Energy bounds for the spin-1 transverse-field Ising chain with bronze-mean bonds

An infinite chain has spins Sₙ of length 1 (ħ = 1). A bond of type A adds −0.75 SˣₙSˣₙ₊₁ to H, and one of type B adds −SˣₙSˣₙ₊₁. Each site adds −1.5 Sᶻₙ. The letters are those of the infinite word that A → AAAB, B → A generates. Bound the ground-state energy per site, e.

Bounds are rounded outwards (lower ones down, upper ones up). Gaps come from the printed bounds.

The word begins AAABAAABAAABAAAABAAABAAA. The letter counts transform by [[3, 1], [1, 0]], with leading eigenvalue (3 + √13)/2, so A and B have frequencies (1 + √13)/6 and (5 − √13)/6. Counting longer words in the substituted ones gives theirs likewise. Share each term equally among the windows of three spins that hold it. H is the sum of the windows' operators, so e is at least the mean of their lowest levels.

bonds | frequency | operator | lowest level
AA | (−2 + √13)/3 | −0.375 Sˣ₁Sˣ₂ − 0.375 Sˣ₂Sˣ₃ − 0.5 Sᶻ₁ − 0.5 Sᶻ₂ − 0.5 Sᶻ₃ | −1.5820
AB | (5 − √13)/6 | −0.375 Sˣ₁Sˣ₂ − 0.5 Sˣ₂Sˣ₃ − 0.5 Sᶻ₁ − 0.5 Sᶻ₂ − 0.5 Sᶻ₃ | −1.6195
BA | (5 − √13)/6 | −0.5 Sˣ₁Sˣ₂ − 0.375 Sˣ₂Sˣ₃ − 0.5 Sᶻ₁ − 0.5 Sᶻ₂ − 0.5 Sᶻ₃ | −1.6195

So e ≥ −1.5995.

On four spins equal shares give −1.5895. Shares may depend on the word, if they still add up along the chain. These optimized and rounded ones do better:

bonds | frequency | operator | lowest level
AAA | (−3 + √13)/2 | −0.2 Sˣ₁Sˣ₂ − 0.35 Sˣ₂Sˣ₃ − 0.2 Sˣ₃Sˣ₄ − 0.05 Sᶻ₁ − 0.7 Sᶻ₂ − 0.7 Sᶻ₃ − 0.05 Sᶻ₄ | −1.5622
AAB | (5 − √13)/6 | −0.2 Sˣ₁Sˣ₂ − 0.35 Sˣ₂Sˣ₃ − 0.2 Sˣ₃Sˣ₄ − 0.05 Sᶻ₁ − 0.65 Sᶻ₂ − 0.55 Sᶻ₃ − 0.1 Sᶻ₄ | −1.4212
ABA | (5 − √13)/6 | −0.2 Sˣ₁Sˣ₂ − 0.6 Sˣ₂Sˣ₃ − 0.2 Sˣ₃Sˣ₄ − 0.1 Sᶻ₁ − 0.8 Sᶻ₂ − 0.8 Sᶻ₃ − 0.1 Sᶻ₄ | −1.8947
BAA | (5 − √13)/6 | −0.2 Sˣ₁Sˣ₂ − 0.35 Sˣ₂Sˣ₃ − 0.2 Sˣ₃Sˣ₄ − 0.1 Sᶻ₁ − 0.55 Sᶻ₂ − 0.65 Sᶻ₃ − 0.05 Sᶻ₄ | −1.4212

So e ≥ −1.5740.

From above, cut the chain into blocks in symmetrized ground states, so that cut bonds average to zero. For example, open blocks have ground energies −3.048 for A, −3.087 for B, −6.154 for AAA, −6.197 for AAB and −6.201 for ABA. Optimized cuts give e ≤ −1.531 for blocks of up to 2 spins, −1.548 for 4, −1.553 for 6, −1.556 for 8 and −1.558 for 10. With up to six, the main blocks are BAAAB (32% of the spins), ABAA (15%) and AABAA (14%). After 6 substitutions A and B become blocks of 1549 and 469 spins that tile the chain with the frequencies of A and B. On them, matrix-product states of bond dimension 16 have energies of at most −2423.60 and −733.72, so the mean energy over the mean length gives e ≤ −1.5646.

In the optimized lower bounds below, each window may pass to the next any operator on their common spins, which can beat the shares printed above. A gap is the distance to −1.5646, as a fraction of |e| ≈ 1.5646.

spins | words | equal shares | gap | optimized | gap | time
3 | 3 | −1.5995 | 2.2% | −1.582 | 1.1% | 0.09 s
4 | 4 | −1.5895 | 1.6% | −1.5711 | 0.42% | 0.3 s

Hence −1.5711 ≤ e ≤ −1.5646. The lower bound comes from the optimized windows of four spins in this table, by a separate certificate that is not printed.